A one-dimensional cluster ABCD with contact forces

The real line holds one particle A of mass 2, one particle B of mass 2, one particle C of mass 4 and one particle D of mass 1. H = Σpᵢ²/2mᵢ + Σgᵢⱼδ(xᵢ − xⱼ) over six pairs (ħ = 1), where g(AB) = −4, g(AC) = 0, g(AD) = −4, g(BC) = −2, g(BD) = −2 and g(CD) = 1. Is ABCD stable, and where is the bottom E of its spectrum?

Decimal bounds, including those on the margin of stability, are rounded outwards (lower ones down, upper ones up). Percentages come from the printed bounds.

A pair of reduced mass μ has the cusp exp(−κ|x|), with κ = −μg: κ(AB) = 4 × 1 = 4, κ(AC) = 0 × 4/3 = 0, κ(AD) = 4 × 2/3 = 8/3, κ(BC) = 2 × 4/3 = 8/3, κ(BD) = 2 × 2/3 = 4/3 and κ(CD) = −1 × 4/5 = −4/5. So AB is bound at −½ × 4 × 4 = −8, AD is bound at −½ × 8/3 × 4 = −16/3, BC is bound at −½ × 8/3 × 2 = −8/3 and BD is bound at −½ × 4/3 × 2 = −4/3.

Hall–Post: the internal kinetic energy is the sum of the pairs' relative ones with weights (mᵢ + mⱼ)/9, and each weight divides that pair's energy. Dropping the CD repulsion leaves E ≥ −8/(4/9) − (16/3)/(1/3) − (8/3)/(2/3) − (4/3)/(1/3) = −42.

Barta: E is at least the least Hψ/ψ of any positive ψ. The product ψ of the six cusps cancels every δ, and decays in each gap at the rate a = Σκ of the pairs spanning it. With vᵢ = −∂ᵢ ln ψ/mᵢ, the twelve orderings up to reflection have
ordering | a | v | Hψ/ψ = −Σ½mv² | probability
ABCD | 20/3, 20/3, 16/5 | −10/3, 0, 13/15, 16/5 | −266/15 | 0.0511
ABDC | 20/3, 20/3, 28/15 | −10/3, 0, 24/5, 7/15 | −346/15 | 0.0876
ACBD | 20/3, 128/15, 16/5 | −10/3, −7/15, 8/3, 16/5 | −214/9 | 0.0399
ACDB | 20/3, 128/15, 8 | −10/3, −7/15, 8/15, 4 | −1246/45 | 0.0160
ADBC | 20/3, 68/15, 28/15 | −10/3, 32/15, 4/3, 7/15 | −78/5 | 0.1289
ADCB | 20/3, 68/15, 8 | −10/3, 32/15, −13/15, 4 | −278/9 | 0.0301
BACD | 8, 20/3, 16/5 | −4, 2/3, 13/15, 16/5 | −346/15 | 0.0426
BADC | 8, 20/3, 28/15 | −4, 2/3, 24/5, 7/15 | −142/5 | 0.0730
BCAD | 8, 68/15, 16/5 | −4, 13/15, 2/3, 16/5 | −346/15 | 0.0626
BDAC | 8, 128/15, 28/15 | −4, −8/15, 10/3, 7/15 | −1246/45 | 0.0571
CABD | 28/15, 128/15, 16/5 | −7/15, −10/3, 8/3, 16/5 | −214/9 | 0.1426
CBAD | 28/15, 68/15, 16/5 | −7/15, −4/3, 2/3, 16/5 | −70/9 | 0.2685
The least value, in ADCB, proves E ≥ −278/9 ≥ −30.8889. The probabilities go as 1/Πa, and averaging with their unrounded values gives E ≤ −27382/1455 ≤ −18.8192.

The v need not be a gradient. Squaring ∂ᵢ + mᵢvᵢ proves E ≥ −max Σ½mv² whenever the separation speeds of two neighbours, before and after their exchange, add up to at least −2g: 8 for AB, 0 for AC, 8 for AD, 4 for BC, 4 for BD and −2 for CD. The optimum rounds to this, with v reversed and negated in mirror images.
ordering | v | Σ½mv²
ABCD | −3.74, 0.04, 1.14, 2.83 | 20.59285
ABDC | −3.43, 0.72, 4.03, 0.34 | 20.63495
ACBD | −2.92, −0.58, 2.32, 3.49 | 20.67165
ACDB | −2.92, −0.38, 0.58, 3.41 | 20.6115
ADBC | −3.98, 0.58, 1.27, 1.21 | 20.5497
ADCB | −2.57, 2.11, −0.85, 3.21 | 20.58005
BACD | −3.8, 0.42, 0.96, 2.88 | 20.6068
BADC | −3.32, 0.53, 4.26, 0.34 | 20.6083
BCAD | −3.6, 0.78, 0.24, 3.56 | 20.5712
BDAC | −3.23, −1.28, 2.99, 0.45 | 20.5972
CABD | −0.53, −2.87, 1.95, 4 | 20.6012
CBAD | −1.23, −1.61, 1.57, 5.01 | 20.63285
In CABD, for instance, CA has −2.34 + 2.34 = 0 with ACBD, AB has 4.82 + 3.18 = 8 with CBAD and BD has 2.05 + 1.95 = 4 with CADB. Hence E ≥ −20.67165.

For an upper bound, let the rate in a gap depend freely on the two groups that it separates: a = 7 for A–BCD, 7.3 for B–ACD, 2.8 for C–ABD, 3.9 for D–ABC, 6.7 for AB–CD, 8.3 for AC–BD and 6 for AD–BC.
ordering | probability | v | Σ½mv² | contacts Σga
ABCD | 0.0665 | −3.5, 0.15, 0.7, 3.9 | 20.86 | −28 − 13.4 + 3.9 = −37.5
ABDC | 0.0926 | −3.5, 0.15, 3.9, 0.7 | 20.86 | −28 − 13.4 + 2.8 = −38.6
ACBD | 0.0537 | −3.5, −0.325, 2.2, 3.9 | 24.91 | −16.6 − 7.8 = −24.4
ACDB | 0.0287 | −3.5, −0.325, 1, 3.65 | 26.28 | 8.3 − 14.6 = −6.3
ADBC | 0.1034 | −3.5, 1, 1.6, 0.7 | 16.29 | −28 − 12 − 5.6 = −45.6
ADCB | 0.0397 | −3.5, 1, −0.325, 3.65 | 26.28 | −28 + 6 − 14.6 = −36.6
BACD | 0.0638 | −3.65, 0.3, 0.7, 3.9 | 22.00 | −29.2 + 3.9 = −25.3
BADC | 0.0888 | −3.65, 0.3, 3.9, 0.7 | 22.00 | −29.2 − 26.8 + 2.8 = −53.2
BCAD | 0.0712 | −3.65, 0.325, 1.05, 3.9 | 22.24 | −14.6 − 15.6 = −30.2
BDAC | 0.0717 | −3.65, −1, 2.75, 0.7 | 22.37 | −14.6 − 33.2 = −47.8
CABD | 0.1342 | −0.7, −2.75, 2.2, 3.9 | 20.99 | −33.2 − 7.8 = −41
CBAD | 0.1857 | −0.7, −1.6, 1.05, 3.9 | 12.25 | −5.6 − 24 − 15.6 = −45.2
The unrounded entries give E ≤ −19.7676, and sums of 3, 8 and 24 such functions give −19.8611, −19.9803 and −20.0273 (1.2 s).

Against E ≤ −20.0273, relative gaps are 110% for Hall–Post, 54% for Barta and 2.9% for the unrounded v, whose bound is −20.6050 (30 ms). Dropping the CD repulsion lowers that to −21.982. Uncertified, the optimum's multipliers (and the trial state) give probability 0.132 (0.166) to CBAD, 0.136 (0.130) to CABD and 0.083 (0.097) to ADBC, the trial state's three likeliest orderings, while ⟨δ⟩ is 4.51 (4.48) for AB, 1.61 (1.93) for AC, 3.26 (3.22) for AD, 2.91 (2.65) for BC, 2.66 (2.67) for BD and 1.00 (1.37) for CD.

The same bound on the fragments gives thresholds of at least −18.3024 for C + ABD, at least −11.5089 for D + ABC, −8 for AB + CD, −8 for AD + BC, at least −5.3334 for B + ACD, at least −3.5751 for A + BCD and −4/3 for AC + BD. So ABCD is stable, by at least 1.7249, or about 8.6% of |E|.